Two-sided Dirac bounds for a muon bound to a Gaussian Ni nucleus

In the continuum in three dimensions (ħ = c = 1, unit mass), the radial Dirac equations are G′ + κG/r = (1 + E − V)F and F′ − κF/r = (1 − E + V)G, with V = −0.204 erf(0.61r)/r. This models a fixed nucleus with Z = 28, with rounded parameters and no other forces, and mc² is taken as 105.7 MeV. Bound the lowest level above −1 for κ = −3 (3d5/2) and κ = 2 (3d3/2). Errors are relative to the binding energy 1 − E.

Bounds are rounded outwards (lower ones down, upper ones up). Errors come from the printed numbers.

Eliminating F shows that Q = ∫[(G′ + κG/r)²/(1 + E − V) + (1 − E + V)G²] dr vanishes on an eigenfunction. Its denominator is positive for E > −1, as V ≤ 0. Completing the square with any guess y(r) for −F/G gives Q ≥ ∫(1 + y²)(L − E)G² dr, where L = V + (1 − y² + y′ − 2κy/r)/(1 + y²). So E ≥ inf L. Since Q falls as E rises, any G with Q < 0 at a trial energy under 1 puts a level below it (Talman's minimax). Averages are taken in G². From a simple start, and with coefficients from convex optimization, each step adds the term that does best and can be rounded and proved in interval arithmetic, with near ties going to the shorter formula. A few of the others, picked by rank, are compared with it, using unrounded and uncertified optima. The tables give L at a few radii, the lower bound's error, and the time to round and prove it. Errors are measured from the middle of a validated node count's interval.

Take κ = −3 (3d5/2). As V ≥ −0.204/r, E ≥ √(1 − (0.204/3)²) ≥ 0.9976853211 (0.000050%).
1. With y = 0.0340394 − 0.000000005r/(5 + r), y′ + 6y/r = 0.2042364/r − 0.000000005(35 + 6r)/(5 + r)² and L ≥ 0.9976853211, tightest at r ≈ 61.
A node count gives 0.9976853222 < E < 0.9976853223.
step | L(20) | L(32) | L(49) | L(71) | L(100) | error | time
1 | 0.9976853212 | 0.9976853211 | 0.9976853211 | 0.9976853211 | 0.9976853211 | 0.000050% | 90 ms
G = r³ e^(−0.068r) has ⟨V⟩ ≈ −0.00462399895 and ⟨0.068²/(1.99768534 − V)⟩ ≈ 0.00230933594, whose sum is below −0.00231466, so E ≤ 0.99768534 (0.00077%). The Schrödinger equation gives about 0.99768800, rest mass included, which these bounds exclude even without the node count.

Take κ = 2 (3d3/2).
1. With y = −2.338/r + 0.032, y′ − 4y/r = 11.69/r² − 0.128/r and L ≥ 0.997597, tightest at r ≈ 46.
2. Adding r/(25 + r²) removes 99% of the error. That gain would be 99% as large with 1/(2 + r). With y = −2.33/r + 0.03399 − 0.1614r/(25 + r²), y′ − 4y/r = 11.65/r² − 0.13596/r + 0.807(15 + r²)/(25 + r²)² and L ≥ 0.99767902, tightest at r ≈ 18 and 53.
3. Adding 1/(2 + r) removes 79% of the error. That gain would be 66% as large with r/√(400 + r²). With y = −2.314/r + 0.03407 − 0.051r/(25 + r²) − 0.134855/(2 + r), y′ − 4y/r = 11.57/r² − 0.13628/r + 0.255(15 + r²)/(25 + r²)² + 0.134855(8 + 5r)/(r(2 + r)²) and L ≥ 0.99767975, tightest at r ≈ 22 and 60.
A node count gives 0.9976799396 < E < 0.9976799398.
step | L(20) | L(32) | L(49) | L(71) | L(100) | error | time
1 | 0.998149 | 0.997662 | 0.997599 | 0.997641 | 0.997700 | 3.6% | 80 ms
2 | 0.99767925 | 0.99767998 | 0.99767905 | 0.99767949 | 0.99768095 | 0.040% | 0.3 s
3 | 0.99767984 | 0.99767985 | 0.99767978 | 0.99767977 | 0.99767989 | 0.0082% | 0.4 s
G = r³ e^(−0.068r) has ⟨V⟩ ≈ −0.0046239989 and ⟨(5/r − 0.068)²/(1.99768004 − V)⟩ ≈ 0.0023040347, whose sum is below −0.00231996, so E ≤ 0.99768004 (0.0043%). G = r^2.99 e^(−0.0682r) has ⟨V⟩ ≈ −0.00465310923 and ⟨(4.99/r − 0.0682)²/(1.99767995 − V)⟩ ≈ 0.00233305427, whose sum is below −0.00232005, so E ≤ 0.99767995 (0.00044%).

Without the node counts, the best bounds above put E(2) − E(−3) between −0.000591 and −0.000567 MeV, which fixes the sign of this spin–orbit splitting.